A waveguide of width 4 with three bulges

x | 0 | 4 | 5 | 8 | 9 | 12 | 14 | 16 | 18 | 21
ceiling | 4 | 6 | 5 | 3 | 5 | 2 | 4 | 5 | 2 | 4
floor | 0 | 0 | 0 | 0 | 0 | 0 | 0 | 0 | 0 | 0

Two hard walls run straight between these heights, and level beyond them. Bound the eigenvalues λₙ of −∇² below the continuum.

Bounds are rounded outwards (lower ones down, upper ones up). Gaps and percentages come from the printed numbers.

The continuum's edge is π²/16 = 0.6168503. A cross-section of width w costs at least V = π²/w², so the lowest level of −f″ + Vf is a lower bound. Trial states f(x) times the local transverse ground state instead see W = V + (π²(a² + ab + b²)/3 + (a − b)²/4)/w², where a and b are the floor's and ceiling's slopes. So every level of −f″ + Wf is an upper bound (Born–Huang).

x | w | a, b | Ww²
0 to 4 | 4 to 6 | 0, 1/2 | 13π²/12 + 1/16 = 10.75
4 to 5 | 6 to 5 | 0, −1 | 4π²/3 + 1/4 = 13.41
5 to 8 | 5 to 3 | 0, −2/3 | 31π²/27 + 1/9 = 11.44
8 to 9 | 3 to 5 | 0, 2 | 7π²/3 + 1 = 24.03
9 to 12 | 5 to 2 | 0, −1 | 4π²/3 + 1/4 = 13.41
12 to 14 | 2 to 4 | 0, 1 | 4π²/3 + 1/4 = 13.41
14 to 16 | 4 to 5 | 0, 1/2 | 13π²/12 + 1/16 = 10.75
16 to 18 | 5 to 2 | 0, −3/2 | 7π²/4 + 9/16 = 17.83
18 to 21 | 2 to 4 | 0, 2/3 | 31π²/27 + 1/9 = 11.44

At the energy edge − κ², the solution that decays on the left starts with f′/f = κ. By Sturm, a level lies lower exactly if f has a node or ends with f′/f < −κ. In unit steps, integrate with each step's least V at κ = 0.44, and with its largest W at κ = 0.18. The integration carries unrounded values.

to x | w there | least V | f′/f | largest W | f′/f
1 | 9/2 | 0.487 | 0.351 | 0.672 | 0.226
2 | 5 | 0.395 | 0.238 | 0.531 | 0.139
3 | 11/2 | 0.326 | 0.111 | 0.430 | −0.020
4 | 6 | 0.274 | −0.041 | 0.356 | −0.275
5 | 5 | 0.274 | −0.207 | 0.536 | −0.449
6 | 13/3 | 0.395 | −0.299 | 0.609 | −0.764
7 | 11/3 | 0.526 | −0.281 | 0.851 | −1.741
8 | 3 | 0.734 | 0.001 | 1.271 | node
9 | 5 | 0.395 | −0.027 | 2.670 | –
10 | 4 | 0.395 | −0.058 | 0.838 | –
11 | 3 | 0.617 | 0.132 | 1.490 | –
12 | 2 | 1.097 | 0.619 | 3.352 | –
13 | 3 | 1.097 | 0.777 | 3.352 | –
14 | 4 | 0.617 | 0.554 | 1.490 | –
15 | 9/2 | 0.487 | 0.400 | 0.672 | –
16 | 5 | 0.395 | 0.264 | 0.531 | –
17 | 7/2 | 0.395 | 0.186 | 1.456 | –
18 | 2 | 0.806 | 0.451 | 4.459 | –
19 | 8/3 | 1.388 | 0.885 | 2.861 | –
20 | 10/3 | 0.888 | 0.729 | 1.609 | –
21 | 4 | 0.617 | 0.540 | 1.030 | –

The first ends above −0.44 with no node, so no level is below 0.4232. The second has a node, so λ₁ ≤ 0.5845. These and finer steps give these levels, where with V only the first is a bound:

step | levels with V | with W
1 | 0.4297 | 0.5810
1/4 | 0.4622 | 0.5404
1/32 | 0.4725 | 0.5293

Cutting off a lead 1.5 widths down with a Robin wall of coefficient κ leaves a tail that costs at least its threshold minus κ². So λₙ is at least the smaller of that and the cut region's n-th level, which finite elements bound by Lehmann–Goerisch. The same functions, with tails that decay at the rate κ, give upper bounds. Binding is the edge minus the upper bound.

n | κ | lower | upper | binding/edge | gap/binding
1 | 0.3318 | 0.506675 | 0.506685 | 17.9% | 0.0091%

Neumann cuts at x = 0 and 21 leave level 2 at or above 0.8068, so exactly one level lies below the edge. Of the binding energy of λ₁, in steps of 1/32, V gives 131%, and W gives 79%.